Free fermions in disguise: an open chain of ten spins with multi-spin terms

Each site has a spin ½ with Pauli matrices X, Y, Z, and a string is a product of these. Enclose the lowest eigenvalue E₀ of
  (a) H = −2X₁ − Z₁X₂ − 2Z₁Z₂X₃ − 2Z₁Z₂Z₃X₄ − 2Z₃Z₄X₅ − Z₄Z₅X₆ − 2Z₅Z₆X₇ − 2Z₆Z₇X₈ − Z₆Z₇Z₈X₉ − Z₇Z₈Z₉X₁₀
  (b) H = −3X₁ − 2Z₁X₂ − 2Z₁Z₂X₃ − 3Z₁Z₂Z₃X₄ − 2Z₃Z₄X₅ − 3Z₄Z₅X₆ − Z₅Z₆X₇ − 3Z₆Z₇X₈ − 2Z₆Z₇Z₈X₉ − 3Z₇Z₈Z₉X₁₀
  (c) H = −2X₁ − 2Z₁X₂ − 3Z₁Z₂X₃ − 2Z₁Z₂Z₃X₄ − 3Z₃Z₄X₅ − 2Z₄Z₅X₆ − Z₅Z₆X₇ − 2Z₆Z₇X₈ − 3Z₆Z₇Z₈X₉ − 2Z₇Z₈Z₉X₁₀

Bounds, including intermediate ones, are rounded outwards (lower ones down, upper ones up). Percentages come from the rounded numbers as printed.

(a) A sum Σ aP of mutually anticommuting strings squares to Σ a², so it is at least −√(Σ a²). Splitting the terms into such groups,
  −2X₁ − Z₁X₂ − 2Z₁Z₂X₃ − 2Z₁Z₂Z₃X₄ ≥ −√(4 + 1 + 4 + 4) = −√13
  −2Z₃Z₄X₅ − Z₄Z₅X₆ ≥ −√(4 + 1) = −√5
  −2Z₅Z₆X₇ − 2Z₆Z₇X₈ − Z₆Z₇Z₈X₉ − Z₇Z₈Z₉X₁₀ ≥ −√(4 + 4 + 1 + 1) = −√10
and E₀ ≥ −√5 − √10 − √13 ≥ −9.0039.

Among earlier terms, the j-th anticommutes with just those from number k on, where k = 1, 1, 1, 3, 4, 5, 6, 6, 7 for j = 2 to 10. As k never falls, the anticommutation graph is a unit interval graph, with no claw and no chordless cycle beyond triangles. By the theorem of Fendley and of Elman, Chapman and Flammia, the levels are then all the sums Σ ±ε, where the 1/ε² are the roots of Q(u), the sum over commuting subsets of terms of Π(−u·coefficient²). Let Qⱼ be Q for the first j terms. A subset either omits the j-th term or omits its neighbours. From Q₀ = 1,
  Q₁ = Q₀ − 4uQ₀ = 1 − 4u
  Q₂ = Q₁ − uQ₀ = 1 − 5u
  Q₃ = Q₂ − 4uQ₀ = 1 − 9u
  Q₄ = Q₃ − 4uQ₀ = 1 − 13u
  Q₅ = Q₄ − 4uQ₂ = 1 − 17u + 20u²
  Q₆ = Q₅ − uQ₃ = 1 − 18u + 29u²
  Q₇ = Q₆ − 4uQ₄ = 1 − 22u + 81u²
  Q₈ = Q₇ − 4uQ₅ = 1 − 26u + 149u² − 80u³
  Q₉ = Q₈ − uQ₅ = 1 − 27u + 166u² − 100u³
  Q₁₀ = Q₉ − uQ₆ = 1 − 28u + 184u² − 129u³
So x = ε² is a root of x³ − 28x² + 184x − 129:
  0.89 < ε < 0.9, where it goes from about −0.32 to 2.2
  2.97 < ε < 2.98, where it goes from about 1.8 to −2.8
  4.28 < ε < 4.29, where it goes from about −7.2 to 7.1

Hence E₀ ≥ −0.9 − 2.98 − 4.29 = −8.17 and E₀ ≤ −8.140, with a gap of at least 1.78 to the next distinct level. Numerically (uncertified) E₀ ≈ −8.1502, so the first bound was 10% too low.

(b) Grouping the terms,
  −3X₁ − 2Z₁X₂ − 2Z₁Z₂X₃ − 3Z₁Z₂Z₃X₄ ≥ −√(9 + 4 + 4 + 9) = −√26
  −2Z₃Z₄X₅ − 3Z₄Z₅X₆ ≥ −√(4 + 9) = −√13
  −Z₅Z₆X₇ − 3Z₆Z₇X₈ − 2Z₆Z₇Z₈X₉ − 3Z₇Z₈Z₉X₁₀ ≥ −√(1 + 9 + 4 + 9) = −√23
and E₀ ≥ −√13 − √23 − √26 ≥ −13.5005.

From Q₀ = 1,
  Q₁ = Q₀ − 9uQ₀ = 1 − 9u
  Q₂ = Q₁ − 4uQ₀ = 1 − 13u
  Q₃ = Q₂ − 4uQ₀ = 1 − 17u
  Q₄ = Q₃ − 9uQ₀ = 1 − 26u
  Q₅ = Q₄ − 4uQ₂ = 1 − 30u + 52u²
  Q₆ = Q₅ − 9uQ₃ = 1 − 39u + 205u²
  Q₇ = Q₆ − uQ₄ = 1 − 40u + 231u²
  Q₈ = Q₇ − 9uQ₅ = 1 − 49u + 501u² − 468u³
  Q₉ = Q₈ − 4uQ₅ = 1 − 53u + 621u² − 676u³
  Q₁₀ = Q₉ − 9uQ₆ = 1 − 62u + 972u² − 2521u³
So x = ε² is a root of x³ − 62x² + 972x − 2521:
  1.79 < ε < 1.8, where it goes from about −10 to 11
  4.51 < ε < 4.52, where it goes from about 14 to −14
  6.19 < ε < 6.2, where it goes from about −49 to 30

Hence E₀ ≥ −1.8 − 4.52 − 6.2 = −12.52 and E₀ ≤ −12.490, with a gap of at least 3.58 to the next distinct level. Numerically E₀ ≈ −12.5060, so the first bound was 8.0% too low.

(c) Grouping the terms,
  −2X₁ − 2Z₁X₂ − 3Z₁Z₂X₃ − 2Z₁Z₂Z₃X₄ ≥ −√(4 + 4 + 9 + 4) = −√21
  −3Z₃Z₄X₅ − 2Z₄Z₅X₆ ≥ −√(9 + 4) = −√13
  −Z₅Z₆X₇ − 2Z₆Z₇X₈ − 3Z₆Z₇Z₈X₉ − 2Z₇Z₈Z₉X₁₀ ≥ −√(1 + 4 + 9 + 4) = −3√2
and E₀ ≥ −3√2 − √13 − √21 ≥ −12.4308.

From Q₀ = 1,
  Q₁ = Q₀ − 4uQ₀ = 1 − 4u
  Q₂ = Q₁ − 4uQ₀ = 1 − 8u
  Q₃ = Q₂ − 9uQ₀ = 1 − 17u
  Q₄ = Q₃ − 4uQ₀ = 1 − 21u
  Q₅ = Q₄ − 9uQ₂ = 1 − 30u + 72u²
  Q₆ = Q₅ − 4uQ₃ = 1 − 34u + 140u²
  Q₇ = Q₆ − uQ₄ = 1 − 35u + 161u²
  Q₈ = Q₇ − 4uQ₅ = 1 − 39u + 281u² − 288u³
  Q₉ = Q₈ − 9uQ₅ = 1 − 48u + 551u² − 936u³
  Q₁₀ = Q₉ − 4uQ₆ = 1 − 52u + 687u² − 1496u³
So x = ε² is a root of x³ − 52x² + 687x − 1496:
  1.64 < ε < 1.65, where it goes from about −5.0 to 9.1
  4.16 < ε < 4.17, where it goes from about 2.5 to −15
  5.65 < ε < 5.66, where it goes from about −25 to 23

Hence E₀ ≥ −1.65 − 4.17 − 5.66 = −11.48 and E₀ ≤ −11.450, with a gap of at least 3.28 to the next distinct level. Numerically E₀ ≈ −11.4602, so the first bound was 8.5% too low.